The Neumann gap of a nonomino

· · A · ·
· · B · C
· · D E F
G H I · ·

With ∂ψ/∂n = 0 on the boundary of these 9 unit squares, the continuum −∇² has λ₁ = 0. Bound λ₂. Refine the bounds with high-order elements.

Bounds are rounded outwards (lower ones down, upper ones up). Widths come from the printed bounds.

Let m be the mean of ψ on a square. Over adjacent pairs, Σ(m − m′)² ≤ ∫|∇ψ|², and the variance within the squares is at most ∫|∇ψ|²/π². Adding the variances between and within them gives 1/λ₂ ≤ 1/a + 1/π², where a is the gap of the squares' graph Laplacian.

The graph is a tree. Join every pair of squares by its path. By Cauchy–Schwarz, 9/a is at most the largest total length of the paths through one link.

link | smaller side | sizes | each side's summed distances to it | total length
DE | CEF | 3, 6 | 3, 9 | 3×6 + 6×3 + 3×9 = 63
DI | GHI | 3, 6 | 3, 9 | 3×6 + 6×3 + 3×9 = 63
EF | CF | 2, 7 | 1, 15 | 2×7 + 7×1 + 2×15 = 51
HI | GH | 2, 7 | 1, 15 | 2×7 + 7×1 + 2×15 = 51
BD | AB | 2, 7 | 1, 12 | 2×7 + 7×1 + 2×12 = 45
CF | C | 1, 8 | 0, 22 | 8 + 22 = 30
GH | G | 1, 8 | 0, 22 | 8 + 22 = 30
AB | A | 1, 8 | 0, 19 | 8 + 19 = 27

So a ≥ 1/7 and λ₂ ≥ 0.140. The Laplacian has the diagonal (1, 2, 1, 3, 2, 2, 1, 2, 2). With 0.198 taken off it, the pivots are 0.802, 0.555, 0.802, 1.00, 0.803, −0.691, 0.802, 0.555, 0.0012. Only F's is negative, so a > 0.198 and λ₂ ≥ 0.194. From above, try a bilinear ψ with these corner values:

  ·   ·  −5  −5   ·   ·
  ·   ·  −4  −4 −16 −15
  ·   ·  −1  −3 −12 −15
 21  18   8   0 −10 −14
 21  18  11   8   ·   ·

Summed from A to I, ∫|∇ψ|² = (6 + 34 + 46 + 402 + 580 + 88 + 54 + 456 + 388)/6 = 1027/3, ∫ψ² = (732 + 340 + 7588 + 228 + 1696 + 5896 + 13716 + 7032 + 1828)/36 = 9764/9 and ∫ψ = 0. Without its mean, ψ gives λ₂ ≤ 0.316. On triangles of diameter h, Crouzeix–Raviart elements with Liu's correction, and conforming linear ones, give these lower and upper bounds:

h | edges | lower | upper | width/upper | time
1 | 64 | 0.234 | 0.318 | 26% | 8 ms
1/2 | 236 | 0.253 | 0.287 | 12% | 20 ms
1/4 | 904 | 0.262 | 0.276 | 5.1% | 30 ms
1/8 | 3536 | 0.2661 | 0.2712 | 1.9% | 0.1 s (also bounding λ₃ to λ₆)

The finest mesh also proves λ₃ ≥ ρ = 0.364. For a normalized trial state u of energy Λ < ρ and a field σ with div σ = −Λu and σ·n = 0 on the walls, let η² = ∫|σ − ∇u|². Lehmann–Goerisch gives 1/λ₂ ≤ 1/Λ + ρη²/(Λ²(ρ − Λ)).

degree | triangles | η² | lower | upper Λ | width/upper | time
2 | 36 | 0.0097 | 0.240 | 0.276 | 13% | 10 ms
3 | 132, graded | 0.000125 | 0.26820 | 0.26868 | 0.18% | 30 ms
4 | 228, graded | 3.6×10⁻⁶ | 0.268576 | 0.2685901 | 0.0052% | 50 ms